Ranking 4 shapes of H₈⁷⁺

Shape I: Sites 1–8 are fixed at (0,2,2), (1,1,3), (2,0,2), (3,1,1), (3,5,1), (4,2,2), (4,4,0) and (5,3,1), in units of 1.8/√3.
Shape II: Sites 1–8 are fixed at (0,2,1), (1,1,0), (2,0,1), (2,4,1), (3,1,2), (3,3,0), (4,0,3) and (4,2,1), in units of 1.8/√3.
Shape III: Sites 1–8 are fixed at (0,0,2), (0,2,4), (1,1,3), (2,2,2), (3,1,1), (3,3,3), (4,2,0) and (4,4,2), in units of 1.8/√3.
Shape IV: Sites 1–8 are fixed at (0,1,2), (1,2,1), (2,1,0), (2,3,2), (3,0,1), (3,4,1), (4,1,2) and (5,2,1), in units of 1.8/√3.
Each site holds a proton. An electron in ℝ³ has H = −½Δ − Σ Zᵢ/rᵢ in atomic units, Zᵢ being the 8 charges and rᵢ its distances to them. How do I, II, III and IV rank by the ground energy E, and by E + U with the nuclear repulsion U?

Bounds are rounded outwards (lower ones down, upper ones up). Differences and the percentage come from the printed bounds.

First, each one's point group, its repulsion, and the upper bound from an atomic orbital exp(−Zᵢrᵢ) on the best site:
I (C₂): U = 7/1.8 + 6/√8.64 + 4/√11.88 + 2/√17.28 + 2/√20.52 + 4/√25.92 + 3/5.4 is in [9.35451, 9.35452]. Site 4 feels the potential 2/1.8 + 2/2.94 + 2/3.45 + 1/4.16 ≈ 2.61, and gives E ≤ −3.01.
II (Cs): U = 7/1.8 + 9/√8.64 + 6/√11.88 + 2/√17.28 + 2/√20.52 + 2/√25.92 is in [10.00700, 10.00701]. Site 5 feels the potential 3/1.8 + 2/2.94 + 2/3.45 ≈ 2.93, and gives E ≤ −3.28.
III (Cs): U = 7/1.8 + 9/√8.64 + 4/√11.88 + 4/√20.52 + 2/√25.92 + 2/√34.56 is in [9.72733, 9.72734]. Site 4 feels the potential 3/1.8 + 4/2.94 ≈ 3.03, and gives E ≤ −3.38.
IV (C₁): U = 7/1.8 + 9/√8.64 + 7/√11.88 + 3/√17.28 + 1/√20.52 + 1/5.4 is in [10.10928, 10.10929]. Site 2 feels the potential 3/1.8 + 2/2.94 + 1/3.45 + 1/4.16 ≈ 2.88, and gives E ≤ −3.24.

By Lieb's monotonicity theorem, E can't fall if none of the 28 distances shrinks. No matching of equal nuclei does that for any two of I, II, III and IV.

Write E = −k²/2. Relative to −½Δ + k²/2, each k/rᵢ has the eigenvalue 1/n on the nth shell of Sturmians (hydrogen orbitals with exponent k) about its site. Raising these to 1/(N+1) past shell N can only strengthen the attraction, and dropping them only weaken it, so finite matrices enclose E (Birman–Schwinger). The table has these enclosures, and how many of the 6 pairs they order.
N | I | II | III | IV | by E | by E+U | time
2 | [−5.65, −1.77] | [−5.66, −1.90] | [−5.66, −1.88] | [−5.66, −1.92] | 0 | 0 | 0.1 s
4 | [−3.62, −2.66] | [−3.75, −3.03] | [−3.78, −2.94] | [−3.77, −3.07] | 0 | 0 | 0.2 s
7 | [−3.342, −3.250] | [−3.582, −3.532] | [−3.583, −3.519] | [−3.604, −3.556] | 3 | 6 | 1.1 s

N = 7 leaves open II/III, II/IV, III/IV in E. The ground state is invariant under its point group, and the same shells give a floor ρ under the second invariant level. So an invariant Gaussian trial function with variance σ² has Temple's E ≥ ⟨H⟩ − σ²/(ρ − ⟨H⟩).
II: 503 functions (47 s) give E ≤ ⟨H⟩ ≤ −3.565960 and σ² ≤ 6.86×10⁻⁵; with ρ = −3.14, E(II) ≥ −3.565960 − 6.86×10⁻⁵/0.42596 ≥ −3.56613.
III: 503 functions (50 s) give E ≤ ⟨H⟩ ≤ −3.563979 and σ² ≤ 4.84×10⁻⁵; with ρ = −3.15, E(III) ≥ −3.563979 − 4.84×10⁻⁵/0.413979 ≥ −3.56410.
IV: 904 functions (103 s) give E ≤ ⟨H⟩ ≤ −3.588196 and σ² ≤ 6.98×10⁻⁵; with ρ = −3.23, E(IV) ≥ −3.588196 − 6.98×10⁻⁵/0.358196 ≥ −3.58840.

With the best bounds above, the differences in E are II − IV in [0.02206, 0.02244], III − II in [0.00186, 0.00216] and I − III in [0.221, 0.315]. So IV < II < III < I. The widest enclosure is 37% of the least difference between IV and I, 0.246196. The single orbitals wrongly put III below II, II below IV and III below IV. The differences in E + U are III − I in [0.058, 0.151], II − III in [0.27750, 0.27782] and IV − II in [0.07983, 0.08023]. So I < III < II < IV.